Is there a complete gap above band 2 of a face-centred cubic lattice with space group Fd3̄m?

An atom in the infinite continuum has H = −∇² + V with

V = −3 [sin(x + y) sin z + cos(x − y) cos z].

Lengths are in units of a/2π and energies of (2πħ/a)²/2m, for a cube of side a. Reciprocal vectors G = (h, j, l) have integer entries that are all even or all odd, and |G|² = h² + j² + l². Bound Δ = min E₃(k) − max E₂(k), over the whole Brillouin zone of the primitive cell.

Bounds are rounded outwards (lower ones down, upper ones up), and squared distances are rounded up. Percentages and bounds on Δ come from the printed numbers, unless marked “before rounding” or “by slope”.

Term by term V ≥ −(3×2) = −6, and subdividing the cell proves V ≥ v = −4.25. Treated as separate oscillators (uncertified), the wells give Δ ≈ 2.9.

well at (in units of π) | per primitive cell | V | curvatures κ | quanta √(2κ) | lowest level
(1/4, 1/4, 1/4) | 2 | −4.24 | 4.24, 4.24, 4.24 | 2.91, 2.91, 2.91 | 0.13

Symmetry and time reversal leave 1/48 of the zone, a polyhedron with corners Γ = (0, 0, 0), L = (1/2, 1/2, 1/2), X = (1, 0, 0), U = (1, 1/4, 1/4), K = (3/4, 3/4, 0) and W = (1, 1/2, 0), where |k|² ≤ 5/4. Plane waves up to a cutoff give upper bounds. On the rest H(k) ≥ d(G) = (|G| − |k|max)² − 4.25. If every d exceeds 1.8, subtracting Σ V|G⟩⟨G|V/(d − 1.8) over them (Schur) gives a lower matrix, whose levels below 1.8 are lower bounds at every k. Where a coarse search puts the edges, the two matrices give:

G² up to | waves | least d | E₂ at Γ | E₃ at U
8 | 27 | (√11 − 1.12)² − 4.25 ≈ 0.6 | ≤ 0.855, no lower bound | ≤ 1.213, no lower bound
16 | 65 | (√19 − 1.12)² − 4.25 ≈ 6.2 | [0.7128, 0.7202] | [1.006, 1.048]
27 | 169 | (√32 − 1.12)² − 4.25 ≈ 16.3 | [0.718093, 0.718105] | [1.03139, 1.03156]

With 169 waves, the symmetry points and corners show that Δ ≤ 1.032 − 0.718 = 0.314:

k | levels for V = 0 | lower bands, roughly | E₂ | E₃
Γ | 0, 3 (×8) | −1.19 | [0.718, 0.719] | [1.668, 1.669]
L | 3/4 (×2), 11/4 (×6) | −0.87 | [−0.155, −0.153] | [1.453, 1.454]
X | 1 (×2), 2 (×4) | −0.53 | [−0.530, −0.529] | [1.191, 1.192]
W | 5/4 (×4) | −0.53 | [−0.526, −0.525] | [1.096, 1.098]
U | 9/8 (×3) | −0.63 | [−0.419, −0.418] | [1.031, 1.032]

In between, use that H(k) − |k|² is affine in k. Cut the domain into eight cells and freeze the two lowest states of each centre. Their top Ritz value is at least E₂ and convex in k, so the corners prove E₂ ≤ 1.196:

corners (worst 6 cells) | top Ritz value there
Γ, L, K, (1/2, 1/4, 0) | 1.196, 0.011, −0.225, 0.170
Γ, X, (1/2, 1/8, 1/8), (1/2, 1/4, 0) | 1.171, −0.281, 0.152, 0.146
Γ, L, (1/2, 1/8, 1/8), (1/2, 1/4, 0) | 1.115, −0.017, 0.189, 0.182
(1/2, 1/4, 0), X, U, W | 0.212, −0.412, −0.373, −0.412
(1/2, 1/8, 1/8), X, U, (1/2, 1/4, 0) | 0.186, −0.409, −0.372, 0.193
(1/2, 1/8, 1/8), L, U, (1/2, 1/4, 0) | 0.166, 0.051, −0.269, 0.173

For E₃, cut the domain afresh, and in each cell add to the lower matrix a large multiple of the projector on the centre's two lowest states. That has rank two, so the least eigenvalue μ is still at most E₃. For any point c, μ − |k − c|² is concave in k, so its least value at the corners bounds the whole cell. With rounded entries this gives E₃ ≥ 0.797:

corners (worst 6 cells) | μ there | c | squared distance to c | least difference
Γ, X, U, (1/2, 1/4, 0) | 1.273, 1.136, 0.936, 1.246 | (0.65, 0.16, 0.16) | 0.474, 0.174, 0.139, 0.057 | 0.797
(3/8, 3/8, 0), L, K, (1/2, 1/4, 0) | 1.205, 1.256, 0.860, 1.199 | K | 0.282, 0.375, 0, 0.313 | 0.860
(1/2, 1/4, 0), L, K, W | 1.162, 1.176, 0.937, 0.991 | (0.78, 0.63, 0.09) | 0.231, 0.264, 0.024, 0.074 | 0.912
(1/2, 1/4, 0), L, U, W | 1.174, 1.173, 0.963, 0.962 | (0.89, 0.43, 0.18) | 0.217, 0.260, 0.050, 0.050 | 0.912
(1/2, 1/8, 1/8), L, U, (1/2, 1/4, 0) | 1.288, 1.253, 0.923, 1.179 | (0.95, 0.26, 0.24) | 0.234, 0.328, 0.003, 0.261 | 0.918
(1/2, 1/4, 0), X, U, W | 1.222, 1.098, 0.998, 0.993 | (0.99, 0.36, 0.1) | 0.263, 0.140, 0.035, 0.030 | 0.958

Conversely, E₂ ≥ 0.718093 at Γ and E₃ ≤ 1.01344 at about (0.672, 0.664, 0), found by the bisection below, so Δ ≤ 0.295347. The slack is the distance to that, as a share of its size. Now bisect the worst cell repeatedly, each half keeping its parent's bound if that is better. Here the corner values and distances aren't rounded. For comparison, the last column uses only that √(E + 4.25) has slope at most 1 in k, with at least as many cells.

cells | max E₂ ≤ | min E₃ ≥ | Δ ≥ | slack | time | Δ ≥, by slope
3 + 3 | 1.410 | 0.718 | −0.692 | 334% | 0.1 s | −5.341
8 + 8 | 1.196 | 0.798 | −0.398 | 235% | 0.3 s | −3.972
40 + 40 | 0.728 | 0.983 | 0.255 | 14% | 1.8 s | −1.470
200 + 200 | 0.71811 | 1.01296 | 0.29485 | 0.17% | 9.0 s | −0.488

So 0.29485 ≤ Δ ≤ 0.295347, and the gap is complete. Before rounding, the cutoff's uncertainty in the two levels behind the upper bound makes up 43% of this interval. Discarding the cells whose bounds rule them out puts the maximum within 0.0044 of Γ and the minimum within 0.38 of (0.672, 0.664, 0), up to symmetry, so the gap is indirect. The symmetry points and corners alone overestimate Δ by at least 1.031 − 0.719 − 0.2954 = 0.0166. The oscillator estimate is about 9.8 times the gap.

The same proof at other depths gives:

V scaled by | max E₂ | min E₃ | Δ
0.25 | [2.673, 2.674] | [1.296, 1.300] | [−1.378, −1.373]
0.5 | [2.075, 2.077] | [1.339, 1.344] | [−0.738, −0.731]
0.75 | [1.412, 1.413] | [1.241, 1.242] | [−0.172, −0.170]
1 | [0.718093, 0.71811] | [1.01296, 1.01344] | [0.29485, 0.295347]

The gap opens between 0.75 and 1 times this depth.